Replacing an exponential by a rational function for a Yukawa well in three dimensions

(a) A particle in three dimensions has H = −∇² + V with V = 1/r − 36e^(−r)/r (ħ²/2m = 1). E₀ is its lowest energy with angular momentum ℓ = 2. Enclose E₀ using only rational arithmetic for the lower bound.
(b) As in (a), with V = 2/r − 36e^(−r)/r.
(c) As in (a), with V = 4/r − 36e^(−r)/r.

Bounds are rounded outwards (lower ones down, upper ones up). Gaps and percentages come from the rounded numbers as printed.

(a) Writing ψ = r²Yf(r), with Y a spherical harmonic, makes f a radial function in 7 dimensions, with ∇²f = f″ + 6f′/r and weight r⁶.

For real W(r), integrating ‖f′ + Wf‖² by parts gives H = A†A + U, with A = d/dr + W and U = V + div W − W², where div W = W′ + 6W/r (it is enough to treat f that vanish near r = 0). As A†A ≥ 0, E₀ ≥ inf U, and a number lies under U if the difference can be written with no negative term. Cutting the series of e^r makes the well deeper, so V may be replaced by a rational function under it.

With V ≥ 1/r − 36/(r + r²) and W = (7r + 12)/(2(r + 1)),
  div W − W² = −(49r³ + 84r² − 74r − 144)/(4r(r + 1)²)
  r(r + 1)²(U + 49/4) = 9r²/2 − 13r/4 + 1 = (9/2)(r − 13/36)² + 119/288 ≥ 0
so E₀ ≥ −49/4 = −12.25.

With V ≥ 1/r − 36/(r + r² + r³/2) and W = (11r + 26)/(4(r + 1)),
  div W − W² = −(121r³ + 308r² − 152r − 624)/(16r(r + 1)²)
  r(r + 1)²(r² + 2r + 2)(U + 69/8) = 17r⁵/16 + 9r⁴/8 + 81r³/4 + 25r²/4 − 95r/4 + 8 = (r − 1/2)²(17r³/16 + 35r²/16 + 1419r/64 + 207/8) + 2(r − 7/8)² + 21r/256 ≥ 0
so E₀ ≥ −69/8 > −8.63.

Upper bound. With the true V, f = e^(−ar) has ⟨H⟩ = a² + a/3 − 12a(2a/(2a + 1))⁶, least near a = 5.09. For a = 5, E₀ ≤ 25 + 5/3 − 60(10/11)⁶ < −7.20.

So −8.63 ≤ E₀ ≤ −7.20, a gap of 5.6% of the kinetic energy (25.7). Numerically (uncertified) E₀ ≈ −7.263. On the same scale the lower bounds −12.25 and −8.63 miss it by 19% and 5.3%, and the upper by 0.25%.

(b) With V ≥ 2/r − 36/(r + r²) and W = 3(r + 2)/(r + 1),
  div W − W² = −3(3r³ + 6r² − 5r − 12)/(r(r + 1)²)
  r(r + 1)²(U + 53/5) = 8r³/5 + 26r²/5 − 32r/5 + 2 = (r − 1/2)²(8r/5 + 34/5) + 3/10 ≥ 0
so E₀ ≥ −53/5 = −10.6.

With V ≥ 2/r − 36/(r + r² + r³/2) and W = (5r + 13)/(2(r + 1)),
  div W − W² = −(25r³ + 70r² − 31r − 156)/(4r(r + 1)²)
  r(r + 1)²(r² + 2r + 2)(U + 7) = 3r⁵/4 + 69r³/4 + 7r²/2 − 49r/2 + 10 = r(r − 2/3)²(3r²/4 + r + 73/4) + (493/18)(r − 3/5)² + 23r/90 + 7/50 ≥ 0
so E₀ ≥ −7.

Upper bound. With the true V, f = e^(−ar) has ⟨H⟩ = a² + 2a/3 − 12a(2a/(2a + 1))⁶, least near a = 4.87. For a = 5, E₀ ≤ 25 + 10/3 − 60(10/11)⁶ < −5.53.

So −7.00 ≤ E₀ ≤ −5.53, a gap of 6.3% of the kinetic energy (23.5). Numerically (uncertified) E₀ ≈ −5.611. On the same scale the lower bounds −10.60 and −7.00 miss it by 21% and 5.9%, and the upper by 0.34%.

(c) With V ≥ 4/r − 36/(r + r²) and W = 2(r + 3)/(r + 1),
  div W − W² = −4(r³ + 3r² − 2r − 9)/(r(r + 1)²)
  r(r + 1)²(U + 31/4) = 15r³/4 + 15r²/2 − 49r/4 + 4 = (r − 3/5)²(15r/4 + 11) + (r − 1/5)² ≥ 0
so E₀ ≥ −31/4 = −7.75.

With V ≥ 4/r − 36/(r + r² + r³/2) and W = 2(r + 3)/(r + 1),
  div W − W² = −4(r³ + 3r² − 2r − 9)/(r(r + 1)²)
  r(r + 1)²(r² + 2r + 2)(U + 4) = 20r³ + 8r² − 24r + 8 = 20r(r − 3/5)² + 32(r − 1/2)² + 4r/5 ≥ 0
so E₀ ≥ −4.

Upper bound. With the true V, f = e^(−ar) has ⟨H⟩ = a² + 4a/3 − 12a(2a/(2a + 1))⁶, least near a = 4.41. For a = 9/2, E₀ ≤ 81/4 + 6 − 54(9/10)⁶ < −2.44.

So −4.00 ≤ E₀ ≤ −2.44, a gap of 8.1% of the kinetic energy (19.2). Numerically (uncertified) E₀ ≈ −2.538. On the same scale the lower bounds −7.75 and −4.00 miss it by 27% and 7.6%, and the upper by 0.51%.